The order of the low levels of He₂H₃⁵⁺ (line, R = 1.5 bohr)

Two electrons move in the continuum around fixed nuclei: He(1), He(2), H(1), H(2) and H(3) lie on a line in that order, with spacing R, where R = 1.5. In atomic units Ĥ = h₁ + h₂ + 1/r₁₂, with h = −∇²/2 − 2/r_He(1) − 2/r_He(2) − 1/r_H(1) − 1/r_H(2) − 1/r_H(3). Energies omit the nuclear repulsion, 2·1/1.5 + 2/1.5 + 4/1.5 + 1/3 + 2·2/3 + 2·2/4.5 + 2/6 ≈ 8.222. The point group is C∞v, of whose rotations about the z axis only multiples of 45° are used to sort the states. Levels are numbered 1¹Σ⁺, 2¹Σ⁺, … in each sector. How much of their order can be proved?

Bounds are rounded outwards (lower ones down, upper ones up). Gaps come from the printed numbers.

The states of h below −1.35 are counted by the eigenvalues above 1 of its Birman–Schwinger kernel. Expanding that in 1425 Sturmians, with a bound on the rest, shows that eigenvalue number 19 is at most 0.988, so there are only 18: 8×σ + 4×π + δ. Gaussian orbitals |i⟩ approximate those, and 4×σ + 2×π more allow for correlation. Bounds on their residuals prove h ≥ Σ eᵢ|i⟩⟨i| − 1.35(1 − P), where P projects on all 26. These are the main ones used below, with their radius about the centre of charge, their mean inverse distance from each kind of centre (which shows where they sit) and their e:

orbital | √⟨r²⟩ | ⟨1/r_He(1)⟩ | ⟨1/r_He(2)⟩ | ⟨1/r_H(1)⟩ | ⟨1/r_H(2)⟩ | ⟨1/r_H(3)⟩ | e
1σ | 1.50 | 0.98 | 1.77 | 0.60 | 0.31 | 0.21 | −4.667
2σ | 2.12 | 1.67 | 0.98 | 0.55 | 0.29 | 0.20 | −3.797
3σ | 1.79 | 0.42 | 0.66 | 1.09 | 0.87 | 0.42 | −3.086
4σ | 2.65 | 0.32 | 0.50 | 0.71 | 0.92 | 0.76 | −2.475
1π | 2.0 | 0.56 | 0.73 | 0.51 | 0.32 | 0.22 | −2.475

Without repulsion a configuration has its bare energy, the sum of its e. A state with an electron outside P is only known to lie above −4.667 − 1.35 = −6.017, a ceiling on every bound from these orbitals. Bazley's projection restores part of the repulsion: by Cauchy–Schwarz, 1/r₁₂ is at least the operator that is (Q r₁₂ Q)⁻¹ on a set Q of configurations and 0 elsewhere, so that replacement lowers every level. Here Q holds all 676 products, and the true Ĥ in the same space gives upper bounds (48 s). Each gap is relative to the level's distance below the one-electron ion at −4.665.

level | leading configuration (uncertified) | its bare energy | lower | upper | gap
1¹Σ⁺ | (1σ)² 92% | −4.667 − 4.667 = −9.334 | −8.402 | −8.342 | 1.6%
1³Σ⁺ | 1σ 2σ 98% | −4.667 − 3.797 = −8.464 | −7.881 | −7.860 | 0.66%
2¹Σ⁺ | 1σ 2σ 72% | −4.667 − 3.797 = −8.464 | −7.577 | −7.508 | 2.4%
2³Σ⁺ | 1σ 3σ 94% | −4.667 − 3.086 = −7.753 | −7.330 | −7.317 | 0.49%
3¹Σ⁺ | 1σ 3σ 59% | −4.667 − 3.086 = −7.753 | −7.253 | −7.195 | 2.3%
4¹Σ⁺ | (2σ)² 40% | −3.797 − 3.797 = −7.594 | −6.848 | −6.796 | 2.4%
3³Σ⁺ | 1σ 4σ 91% | −4.667 − 2.475 = −7.142 | −6.781 | −6.765 | 0.76%
5¹Σ⁺ | 1σ 4σ 38% | −4.667 − 2.475 = −7.142 | −6.675 | −6.592 | 4.3%
1³Π | 1σ 1π 95% | −4.667 − 2.475 = −7.142 | −6.589 | −6.573 | 0.84%
1¹Π | 1σ 1π 87% | −4.667 − 2.475 = −7.142 | −6.524 | −6.494 | 1.6%
4³Σ⁺ | 2σ 3σ 95% | −3.797 − 3.086 = −6.883 | −6.521 | −6.509 | 0.65%

The same calculation puts every other level at −6.398 or above, so exactly 5·1 + 1·2 + 4·3 + 1·6 = 25 states lie lower, counting each level's spin and spatial degeneracy. The proved order is 1¹Σ⁺ < 1³Σ⁺ < 2¹Σ⁺ < 2³Σ⁺ < 3¹Σ⁺ < 4¹Σ⁺ < 3³Σ⁺ < 5¹Σ⁺ < 1³Π < {1¹Π, 4³Σ⁺}, with overlapping enclosures in braces.

Separate Temple–Lehmann bounds with correlated Gaussians narrow 1¹Σ⁺ to [−8.349001, −8.348850], 1³Σ⁺ to [−7.862725, −7.862457], 2¹Σ⁺ to [−7.51929, −7.51852], 3¹Σ⁺ to [−7.2062, −7.2039] and 1³Π to [−6.57749, −6.57579].

Where one configuration makes up at least half of both a triplet and a singlet of the same symmetry, the best of these enclosures test Hund's rule. The means are those of the pure configuration in each spin:

configuration | levels | ⟨r₁₂⟩ | ⟨1/r₁₂⟩ | singlet − triplet | lower level
1σ 2σ | 1³Σ⁺, 2¹Σ⁺ | 1.84, 1.23 | 0.619, 1.12 | [0.343167, 0.344205] | triplet
1σ 3σ | 2³Σ⁺, 3¹Σ⁺ | 2.56, 2.49 | 0.465, 0.586 | [0.1108, 0.1261] | triplet
1σ 1π | 1³Π, 1¹Π | 1.95, 1.75 | 0.604, 0.742 | [0.05179, 0.08349] | triplet